A biaxial molecular magnet of spin 12 in a field along its medium axis: bounds from sums of squares

A giant spin has the anisotropy D S_z² + E′(S_x² − S_y²), with D = 1 and E′ = 0.3, so that y is its easy axis and z its hard one. The Zeeman field is (60, 0, 0). On the 25 states of S = 12, with [S_x, S_y] = iS_z,
H = 0.3 S_x² − 0.3 S_y² + S_z² − 60 S_x.
Bound the lowest eigenvalue E.

Bounds are rounded outwards (lower ones down, upper ones up). Gaps and percentages come from the printed numbers, unless stated otherwise.

A coherent state along the unit vector n has ⟨S_x²⟩ = 138 n_x² + 6, so ⟨H⟩ = 41.4 n_x² − 41.4 n_y² + 138 n_z² − 720 n_x + 6. At n = (1, 0, 0), E ≤ −672.600. At the unrounded minimum the curvatures of ⟨H⟩/S are 46.20 and 76.10, so harmonic fluctuations would lower its −672.6000 by (√76.10 − √46.20)²/4, to −673.5278 (uncertified). With m the projection on the unrounded best n, the states m = 11 and 10 lie 61.1 and 122 above m = 12, and |⟨12|H|10⟩| ≈ 10.8. Mixing m ≥ 10 gives E ≤ −673.5469, m ≥ 8 gives E ≤ −673.5655 and m ≥ 4 gives E ≤ −673.5657.

Berezin–Lieb. H is an integral over coherent-state projectors, which resolve the identity, of a function found by S_x → 13 n_x and S_x² → 13·13.5 n_x² − 6.5. So E is at least that function's minimum on the sphere. The function is 52.65 n_x² − 52.65 n_y² + 175.5 n_z² − 780 n_x − 6.5. Adding 336.96 (n² − 1) and completing squares, E ≥ −6.5 − 336.96 − 390²/389.61 ≥ −733.851.

Real squares. Adding 2.1 times the Casimir S_x² + S_y² + S_z² = 156 gives H + 327.6 = 2.4 S_x² + 1.8 S_y² + 3.1 S_z² − 60 S_x. Completing each square, E ≥ −327.6 − 30²/2.4 ≥ −702.600. Equality would need the sharp values S_x = 12.5, S_y = 0 and S_z = 0, against ΔS_y ΔS_z ≥ |⟨S_x⟩|/2 = 6.25.

Complex squares are positive too, and bring in the commutators:
A = 2.404 S_x − 28.817, A†A = 5.779216 S_x² − 138.552136 S_x + 830.419489,
B = 3.104 S_z − 2.366 iS_y, B†B = 5.597956 S_y² + 9.634816 S_z² − 7.344064 S_x.
With 2.104 times the Casimir,
H + 328.224 = 2.404 S_x² + 1.804 S_y² + 3.104 S_z² − 60 S_x = A†A/2.404 + B†B/3.104 + r S_y² − 28.817²/2.404,
where r = 1.804 − 2.366²/3.104 ≈ 0.00053 > 0. So E ≥ −328.224 − 28.817²/2.404 ≥ −673.657.

Diagonalization gives E ≤ −673.565774, which is about 0.966 below the best coherent state's −672.6000. Gaps are shares of that 0.966. The ground state's unrounded moments give ⟨A†A/2.404⟩ ≈ 0.079, ⟨B†B/3.104⟩ ≈ 0.0077 and ⟨r S_y²⟩ ≈ 0.0041. The harmonic estimate is too high by 3.9%. The best sums of squares of polynomials of degree d in the spin give these bounds, beside the (uncertified) moments of their dual solutions. Each row has its own certificate, which isn't printed, so d = 1 can beat the rounded squares above.
d | operators | E ≥ | gap | ⟨S_x²⟩ | ⟨S_y²⟩ | ⟨S_z²⟩ | ⟨S_x⟩ | time
1 | 4 | −673.652140 | 8.9% | 143.57 | 7.86 | 4.57 | 11.98 | 30 ms
2 | 9 | −673.565775 | 0.00010% | 143.64 | 7.68 | 4.67 | 11.98 | 70 ms
exact | – | −673.565775 | – | 143.64 | 7.68 | 4.67 | 11.98 | –

For other spins, with the linear terms multiplied by S/12, the energy, that scale and each method's gap are below. The row S = 12 uses the figures above, and the others unrounded ones.
S | E ≤ | scale | Berezin–Lieb | real squares | d = 1 | d = 2
3 | −41.458 | 0.209 | 7253% | 3307% | 41% | ≤0.01%
6 | −167.560 | 0.461 | 6552% | 3096% | 19% | ≤0.01%
12 | −673.565 | 0.966 | 6241% | 3006% | 8.9% | 0.00010%
24 | −2700.776 | 1.98 | 6096% | 2966% | 4.4% | ≤0.01%
48 | −10815.997 | 4.00 | 6025% | 2947% | 2.2% | ≤0.01%